Counting the levels of CH⁶⁺ under −1.125 at R = 2

An electron in ℝ³ has H = −½Δ − 6/r_A − 1/r_B in atomic units, with A and B fixed 2 apart. How many states, not counting spin, lie below E = −1.125?

Intervals for energies are rounded outwards (lower ends down, upper ends up). The percentage comes from the printed numbers.

The united atom, of charge 7, has n < 14/3 there, or 1 + 4 + 9 + 16 = 30 states. The classical phase space holds 32.5. None of this is a proof.

With ξ = (r_A+r_B)/2, η = (r_B−r_A)/2 and axial angular momentum ±m, 2r_Ar_B(H + 1.125) splits into
X = −∂(ξ²−1)∂ + m²/(ξ²−1) + 2.25(ξ²−1) − 14ξ and Y = −∂(1−η²)∂ + m²/(1−η²) + 2.25(1−η²) − 10η.
Its positive prefactor keeps the number of negative directions, so each pair of eigenvalues with αᵢ + βⱼ < 0 is one level under −1.125, whose united-atom name has l = j+m and n = i+l+1. On Laguerre and Legendre series X and Y are diagonal plus squares. Dropping all squares gives αᵢ ≥ 3(2i+m+1) − m²/4 − 280/9 and βⱼ ≥ l(l+1) − 10. Keeping the squares among the first N and L coefficients raises these floors, and setting the other coefficients to zero gives ceilings. That brackets the number of levels at each m:
N | L | m=0 | m=1 | m=2 | m=3 | m≥4 | states | time
0 | 0 | 0–31 | 0–19 | 0–13 | 0–7 | 0–3 | 0–115 | 1 ms
2 | 3 | 5–25 | 5–16 | 3–7 | 1 | 0 | 23–73 | 6 ms
3 | 5 | 9–18 | 6–8 | 3 | 1 | 0 | 29–42 | 7 ms
4 | 7 | 10–13 | 6–7 | 3 | 1 | 0 | 30–35 | 9 ms
5 | 9 | 10–11 | 6 | 3 | 1 | 0 | 30–31 | 10 ms
6 | 12 | 10 | 6 | 3 | 1 | 0 | 30 | 10 ms

Here are the eigenvalues, each certified to a unit in its last place, and the last β with which each α has a negative sum. All of them grow with m, so the first empty m ends the list.
m = 0: α = −19.8, −13.6, −7.4, 1.5, 12.4, …; β = −5.3, 3.3, 9.2, 14.2, 21.8, …. −19.8 pairs up to 14.2 (1sσ to 4fσ); −13.6 pairs up to 9.2 (2sσ to 4dσ); −7.4 pairs up to 3.3 (3sσ, 4pσ); 1.5 pairs up to −5.3 (4sσ).
m = 1: α = −19.5, −12.0, −3.8, 6.3, …; β = −0.2, 7.5, 14.0, 21.7, …. −19.5 pairs up to 14.0 (2pπ to 4fπ); −12.0 pairs up to 7.5 (3pπ, 4dπ); −3.8 pairs up to −0.2 (4pπ).
m = 2: α = −18.8, −10.1, −0.5, …; β = 5.6, 13.4, 21.6, …. −18.8 pairs up to 13.4 (3dδ, 4fδ); −10.1 pairs up to 5.6 (4dδ).
m = 3: α = −17.8, −8.0, …; β = 12.6, 21.4, …. −17.8 pairs up to 12.6 (4fφ).
m = 4: α = −16.7, …; β = 21.1, …. No sum is negative.
That makes exactly 10 + 2×(6 + 3 + 1) = 30 states.

The last level in is 4sσ, in [−1.330, −1.329], and the first out is 5fσ, in [−1.072, −1.071]. Phase space was 8.3% too high.

At R = 4, X's last terms become 9(ξ²−1) − 28ξ, and Y's 9(1−η²) − 20η.
m = 0: α = −27.6, −19.6, −7.5, 7.6, 25.3, …; β = −12.0, 2.7, 14.1, 20.8, 26.9, 36.1, …. −27.6 pairs up to 26.9 (1sσ to 5gσ); −19.6 pairs up to 14.1 (2sσ to 4dσ); −7.5 pairs up to 2.7 (3sσ, 4pσ); 7.6 pairs up to −12.0 (4sσ).
m = 1: α = −25.4, −14.6, −0.8, 15.7, …; β = −3.8, 9.5, 19.3, 26.9, …. −25.4 pairs up to 19.3 (2pπ to 4fπ); −14.6 pairs up to 9.5 (3pπ, 4dπ); −0.8 pairs up to −3.8 (4pπ).
m = 2: α = −22.6, −9.7, 5.7, …; β = 4.8, 16.9, 26.5, …. −22.6 pairs up to 16.9 (3dδ, 4fδ); −9.7 pairs up to 4.8 (4dδ).
m = 3: α = −19.4, −4.8, …; β = 14.0, 25.5, …. −19.4 pairs up to 14.0 (4fφ).
m = 4: α = −15.9, …; β = 24.1, …. No sum is negative.
That makes exactly 11 + 2×(6 + 3 + 1) = 31 states. From R = 2, the list gains 5gσ.

At R = 8, X's last terms become 36(ξ²−1) − 56ξ, and Y's 36(1−η²) − 40η.
m = 0: α = −48.4, −29.5, −6.0, 21.0, 51.2, …; β = −25.9, 0.9, 23.9, 41.8, 46.3, 54.5, …. −48.4 pairs up to 46.3 (1sσ to 5gσ); −29.5 pairs up to 23.9 (2sσ to 4dσ); −6.0 pairs up to 0.9 (3sσ, 4pσ); 21.0 pairs up to −25.9 (4sσ).
m = 1: α = −40.3, −18.8, 6.6, 35.3, …; β = −11.6, 13.5, 34.3, 48.3, …. −40.3 pairs up to 34.3 (2pπ to 4fπ); −18.8 pairs up to 13.5 (3pπ, 4dπ); 6.6 pairs up to −11.6 (4pπ).
m = 2: α = −31.8, −8.1, 19.1, …; β = 2.9, 26.2, 44.7, …. −31.8 pairs up to 26.2 (3dδ, 4fδ); −8.1 pairs up to 2.9 (4dδ).
m = 3: α = −23.1, 2.7, …; β = 17.6, 39.1, …. −23.1 pairs up to 17.6 (4fφ).
m = 4: α = −14.1, …; β = 32.7, …. No sum is negative.
That makes exactly 11 + 2×(6 + 3 + 1) = 31 states. From R = 2, the list gains 5gσ.